Certified correlations of the spin-(½, 1) Heisenberg chain with four-spin exchange

Each cell n ∈ ℤ has spins aₙ and bₙ of lengths ½ and 1 (ħ = 1), and

H = Σₙ [aₙ·bₙ + bₙ·aₙ₊₁ − (aₙ·bₙ)(aₙ₊₁·bₙ₊₁) − (bₙ·aₙ₊₁)(bₙ₊₁·aₙ₊₂)].

Bound the mean of O = aₙ·aₙ₊₁, averaged over n, in every ground state, and then other correlations.

Bounds are rounded outwards (lower ones down, upper ones up). Widths come from the printed bounds.

The spectrum of O runs from −0.75 to 0.25. A matrix-product state of bond dimension χ = 48 has energy at most U = −2.6117 per cell. A ground state of H is a trial state for H + tΣₙO, so if that operator's energy is at least L(t), then t⟨O⟩ ≥ L(t) − U.

For t = 1, that operator is the sum of the translates of

K = 0.36 a₂·b₂ + 1.3 a₃·b₃ − 0.66 a₄·b₄ − 0.66 b₁·a₂ + 1.3 b₂·a₃ + 0.36 b₃·a₄ + 0.2 (a₂·b₂)(a₃·b₃) − 1.2 (a₃·b₃)(a₄·b₄) − 1.2 (b₁·a₂)(b₂·a₃) + 0.2 (b₂·a₃)(b₃·a₄) + 0.5 a₂·a₃ + 0.5 a₃·a₄.

The lowest sectors of K begin at −2.461 for total spin ½, −2.468 for 3/2 and −2.472 for 5/2. So ⟨O⟩ ≥ (−2.472 + 2.6117)/1 ≥ 0.139.

For t = −2, take

K = 0.3 a₂·b₂ + 0.85 a₃·b₃ − 0.15 a₄·b₄ − 0.15 b₁·a₂ + 0.85 b₂·a₃ + 0.3 b₃·a₄ − 0.1 (a₂·b₂)(a₃·b₃) − 0.9 (a₃·b₃)(a₄·b₄) − 0.9 (b₁·a₂)(b₂·a₃) − 0.1 (b₂·a₃)(b₃·a₄) − a₂·a₃ − a₃·a₄.

The lowest sectors of K begin at −2.714 for total spin ½, −2.900 for 3/2 and −3.0442 for 5/2. So ⟨O⟩ ≤ (−3.045 + 2.6117)/(−2) ≤ 0.217.

Averaged over translations, any state's density matrix on the consecutive sites a₁, b₁, a₂, b₂, a₃, b₃, a₄, b₄, a₅ (written a₁…a₅) has equal marginals on its first and last seven spins. Minimizing the energy over all such matrices, at round values of t picked with hindsight from the optimization below, gives:

t | L(t) | ⟨O⟩
−2 | −2.996 | ≤ 0.193
−1 | −2.800 | ≤ 0.189
−0.5 | −2.706 | ≤ 0.189
0.2 | −2.5817 | ≥ 0.150
0.5 | −2.532 | ≥ 0.159
1 | −2.452 | ≥ 0.159

With t optimized for each side, and shown rounded, the interval closes as follows. Each row rests on separate certificates, which are not printed. Widths are fractions of the operator's spectral range.

best cluster tried of each length, by L(0) | L(0) | best t (lower, upper) | ⟨O⟩ | width | time
b₁…b₃ | −2.705 | 1.58, −4.4 | 0.065 to 0.234 | 17% | 0.1 s
a₁…b₃ | −2.669 | 1.48, −3.6 | 0.127 to 0.226 | 9.9% | 0.1 s
b₁…b₄ | −2.627 | 0.94, −1.4 | 0.146 to 0.198 | 5.2% | 0.3 s
a₁…b₄ | −2.625 | 0.95, −1.3 | 0.152 to 0.198 | 4.6% | 0.7 s
a₁…a₅ | −2.6163 | 0.64, −0.77 | 0.161 to 0.188 | 2.7% | 4 s

Without any U, a₁…a₅ allows −0.468 to 0.25; with U = −1.49999 (χ = 1), −0.256 to 0.25; with U = −2.549 (χ = 2), 0.115 to 0.217; with U = −2.6076 (χ = 4), 0.155 to 0.192.

The same method bounds other means. The last two columns, from the density matrix that gives L(0) and from the trial state, are uncertified.

operator | spectral range | proved on a₁…a₅ | width | at L(0) | trial state
aₙ·bₙ | 1.5 | −0.763 to −0.660 | 6.9% | −0.713 | −0.713
(aₙ·bₙ)(aₙ₊₁·bₙ₊₁) | 1.5 | 0.531 to 0.657 | 8.4% | 0.595 | 0.592
aₙ·aₙ₊₁ | 1 | 0.161 to 0.188 | 2.7% | 0.175 | 0.173
bₙ·bₙ₊₁ | 3 | 0.802 to 0.864 | 2.1% | 0.835 | 0.832
aₙ·bₙ₊₁ | 1.5 | −0.354 to −0.276 | 5.2% | −0.315 | −0.307
aₙ·aₙ₊₂ | 1 | 0.096 to 0.139 | 4.3% | 0.118 | 0.108
bₙ·bₙ₊₂ | 3 | 0.659 to 0.759 | 3.3% | 0.712 | 0.684
aₙ·bₙ₊₂ | 1.5 | −0.337 to −0.225 | 7.5% | −0.287 | −0.251
aₙ·aₙ₊₃ | 1 | 0.059 to 0.152 | 9.3% | 0.120 | 0.091

These averages over n have consequences. The spins aₙ and bₙ are entangled for at least some n, as −0.66 < −0.5, the limit for separable states.